Ground state of a quantum tree with five Dirichlet ends

The wires are AB, BC, BD, DE, DF, FG, FH, GI, GJ, JK, KL, KM, MN, AO, AO, FO, JO, MO of length 1. On each, the Hamiltonian is −d²/dx². At an end marked O, ψ = 0. At the vertices A to N, ψ is continuous and its outgoing slopes add up to zero. Bound the lowest level λ₁.

Bounds are rounded outwards (lower ones down, upper ones up), and the tabulated energies are rounded up. Gaps come from the printed bounds.

The total length is 18, and cutting BC, DE, FH, GI, KL or MN would isolate a part from O, so rearrangement onto an interval with one free end gives λ₁ ≥ π²/1296 ≥ 0.00761.

The torsion function w solves −w″ = 1. Its vertex values, named after the vertices, obey Σ(own − neighbour's)/ℓ = Σℓ/2, summed over a vertex's wires, of lengths ℓ:

6A − 2B = 3
−2A + 6B − 2C − 2D = 3
−2B + 2C = 1
−2B + 6D − 2E − 2F = 3
−2D + 2E = 1
−D + 4F − G − H = 2
−2F + 6G − 2I − 2J = 3
−2F + 2H = 1
−2G + 2I = 1
−2G + 6J − 2K = 3
−2J + 6K − 2L − 2M = 3
−2K + 2L = 1
−2K + 6M − 2N = 3
−2M + 2N = 1

So (A, B, C, D, E, F, G, H, I, J, K, L, M, N) = (540, 1239, 1366, 1430, 1557, 1113, 1274, 1240, 1401, 927, 1126, 1253, 817, 944)/254.

wire | ℓ | w, with x from the first end | maximum | ∫w | ∫w²
AB | 1 | 270/127 + 413x/127 − x²/2 | 4.878 at B | 3.585 | 13.49
BC | 1 | 1239/254 + x − x²/2 | 5.378 at C | 5.211 | 27.18
BD | 1 | 1239/254 + 159x/127 − x²/2 | 5.630 at D | 5.337 | 28.53
DE | 1 | 715/127 + x − x²/2 | 6.130 at E | 5.963 | 35.58
DF | 1 | 715/127 − 95x/127 − x²/2 | 5.630 at D | 5.089 | 26.03
FG | 1 | 1113/254 + 144x/127 − x²/2 | 5.016 at G | 4.782 | 22.90
FH | 1 | 1113/254 + x − x²/2 | 4.882 at H | 4.715 | 22.26
GI | 1 | 637/127 + x − x²/2 | 5.516 at I | 5.349 | 28.63
GJ | 1 | 637/127 − 110x/127 − x²/2 | 5.016 at G | 4.416 | 19.66
JK | 1 | 927/254 + 163x/127 − x²/2 | 4.433 at K | 4.125 | 17.07
KL | 1 | 563/127 + x − x²/2 | 4.933 at L | 4.766 | 22.74
KM | 1 | 563/127 − 91x/127 − x²/2 | 4.433 at K | 3.908 | 15.40
MN | 1 | 817/254 + x − x²/2 | 3.717 at N | 3.550 | 12.62
AO | 1 | 270/127 − 413x/254 − x²/2 | 2.126 at A | 1.146 | 1.69
AO | 1 | 270/127 − 413x/254 − x²/2 | 2.126 at A | 1.146 | 1.69
FO | 1 | 1113/254 − 493x/127 − x²/2 | 4.382 at F | 2.274 | 6.77
JO | 1 | 927/254 − 400x/127 − x²/2 | 3.650 at J | 1.908 | 4.75
MO | 1 | 817/254 − 345x/127 − x²/2 | 3.217 at M | 1.692 | 3.73

For a positive function, the least value of −w″/w is a lower bound (Barta), so λ₁ ≥ 1/max w ≥ 0.1631. As a trial state, w gives λ₁ ≤ ∫w/∫w² ≈ 68.96/310.7, at most 0.2220.

Grounding one more vertex (ψ = 0 there) gives a lowest level of at most λ₂. The new torsion function peaks at 21/4 for A, 4.695 for B, 5.064 for C, 9/2 for D, 4.695 for E, 91/22 for F, 73/16 for G, 4.814 for H, 5.322 for I, 27/5 for J, 5.754 for K, 83/14 for L, 5.957 for M and 133/22 for N. With F grounded it has A = 3/2, B = 3, C = 7/2, D = 5/2, E = 3, G = 49/22, H = 1/2, I = 30/11, J = 27/11, K = 40/11, L = 91/22, M = 31/11, N = 73/22 and peaks at L, so Barta gives λ₂ ≥ 0.241.

With more digits, the energy of w is 68.9646/310.732 ≈ 0.22194, and its variance is 18/310.732 − 0.22194² ≈ 0.00867. Temple's bound is 0.22194 − 0.00867/(0.241 − 0.22194), which leaves nothing. Each further step solves −v″ = w and replaces w by v. The table gives its energy and variance, and Temple's bound both with λ₂ ≥ 0.241 and with λ₂ ≥ 0.342, which an exact count of levels proves.

step | upper | variance | lower, with 0.241 | with 0.342 | smaller gap/upper | time so far
1 | 0.2220 | 0.00867 | no bound | 0.1497 | 33% | <1 ms
2 | 0.217765 | 0.000207 | 0.2088 | 0.2160 | 0.81% | 3 ms
3 | 0.21700 | 6.17×10⁻⁵ | 0.21442 | 0.21650 | 0.23% | 5 ms
4 | 0.216715 | 2.36×10⁻⁵ | 0.21574 | 0.21652 | 0.090% | 8 ms